The second electron miniband of a GaAs/AlGaAs superlattice with six layers in 21.5 nm

At zero in-plane momentum, an electron's envelope u(z) has H = −(d/dz) p (d/dz) + V, with p = (38.1/m) meV nm² for a relative mass m. These model layers repeat without end:

layer | material | d (nm) | V (meV) | m
1 | Al0.3Ga0.7As | 1.5 | 250 | 0.092
2 | GaAs | 7 | 0 | 0.067
3 | Al0.1Ga0.9As | 2.5 | 85 | 0.075
4 | Al0.3Ga0.7As | 2 | 250 | 0.092
5 | GaAs | 5 | 0 | 0.067
6 | Al0.1Ga0.9As | 3.5 | 85 | 0.075

Enclose miniband 2 for all Bloch vectors, in meV.

All bounds are rounded outwards (lower ones down, upper ones up). Widths, gaps and percentages come from the printed bounds.

A free (Neumann) cut lets u jump, so it can only lower the levels. A hard (Dirichlet) one forces u = 0, and can only raise them. Neither leaves any dependence on the Bloch vector. Cutting all six interfaces leaves boxes with levels V + p(jπ/d)², from j = 0 if free and j = 1 if hard. Here p ≈ 414.13, 568.66, 508.00, 414.13, 568.66, 508.00 and pπ²/d² ≈ 1816.6, 114.54, 802.20, 1021.8, 224.50, 409.29. Rounded outwards, the free levels start 0, 0, 85 and the hard ones 115, 225, 459.

Cutting through the middles of layers 1 and 4 leaves two wells.

between layers | lowest free levels ≥ | lowest hard levels ≤
1 and 4 | 33.4, 131.2 | 51.4, 195.9
4 and 1 | 49.6, 158.1 | 70.9, 242.8

Sorted, these put miniband 2 in [49.6, 70.9] and miniband 3 above 131.2, which proves a gap between them.

Each level is certified by a count. A layer's solution with end values u and w gives ⟨H − E⟩ = a(u² + w²) − 2buw, where q = √(|E − V|/p), a = pq cot qd and b = pq/sin qd (hyperbolic if E < V). Adding these forms gives an exact Schur complement, a cyclic matrix in which neighbouring interfaces couple by −b (the last by +b if u is antiperiodic). So the levels below E number Σ ⌊qd/π⌋, over layers with E > V, plus that matrix's negative pivots (Wittrick–Williams).

By Floquet theory the bottom of miniband 2 is the second antiperiodic level. At E = 58.4, with p and q unrounded in the later columns:

layer | E − V | q | qd | a | b
1 | −191.6 | 0.6802 | 1.020 | 365.84 | 233.43
2 | 58.4 | 0.3205 | 2.243 | −145.11 | 232.95
3 | −26.6 | 0.2288 | 0.572 | 224.90 | 192.53
4 | −191.6 | 0.6802 | 1.360 | 321.38 | 154.73
5 | 58.4 | 0.3205 | 1.602 | −5.75 | 182.33
6 | −26.6 | 0.2288 | 0.801 | 174.93 | 130.71

From the interface before layer 1, the diagonal is 540.77, 220.73, 79.79, 546.28, 315.63, 169.18 and the corner entry 130.71. These rounded entries have pivots 541, 120, −373, 646, 279, 0.54, of the same signs as the exact ones, so the count is 0 + 1 = 1 and the bottom is above 58.4.

The top of miniband 2 is the second periodic level. At E = 62.6:

layer | E − V | q | qd | a | b
1 | −187.4 | 0.6727 | 1.009 | 363.99 | 234.26
2 | 62.6 | 0.3318 | 2.323 | −176.38 | 258.28
3 | −22.4 | 0.2100 | 0.525 | 221.53 | 194.16
4 | −187.4 | 0.6727 | 1.345 | 319.12 | 155.67
5 | 62.6 | 0.3318 | 1.659 | −16.67 | 189.41
6 | −22.4 | 0.2100 | 0.735 | 170.38 | 132.86

From the interface before layer 1, the diagonal is 534.37, 187.61, 45.15, 540.65, 302.45, 153.71 and the corner entry −132.86. These rounded entries have pivots 534, 84.9, −740, 592, 261, −0.60, of the same signs as the exact ones, so the count is 0 + 2 = 2 and the top is below 62.6.

Bisecting on the same count gives the levels for each choice of cut:

cut at | bottom ≥ | top ≤ | excess over the last row's width | time
every interface | 0 | 225 | 5415% | –
every barrier | 49.6 | 70.9 | 422% | 0.3 s
middle of layer 1 only | 57.29 | 62.62 | 31% | 0.1 s on average
middle of layer 2 only | 46.1 | 131.3 | 1988% | –
middle of layer 3 only | 58.19 | 63.07 | 20% | –
middle of layer 4 only | 52.1 | 68.9 | 312% | –
middle of layer 5 only | 50.9 | 136.0 | 1986% | –
middle of layer 6 only | 47.3 | 77.5 | 640% | –
no cut | 58.46 | 62.54 | – | 83 ms

The free cut in layer 4 loses about 6.4 at the bottom. Adding γu² just after it and subtracting γu² just before it changes nothing in the uncut crystal, but makes the bound 56.57 at γ = 110, 58.46 at γ = 220 and 45.95 at γ = 440 meV nm. These γ are chosen from the uncut crystal's edge state, as about half, once and twice its p(du/dz)/u ≈ 222 there.

With no cut, the bottom is also at most 58.47 and the top at least 62.53, so the width lies in [4.06, 4.08]. Miniband 1 ends in [41.73, 41.74], so the gap below lies in [16.72, 16.74]. Miniband 3 starts in [140.97, 140.98], so the gap above lies in [78.43, 78.45].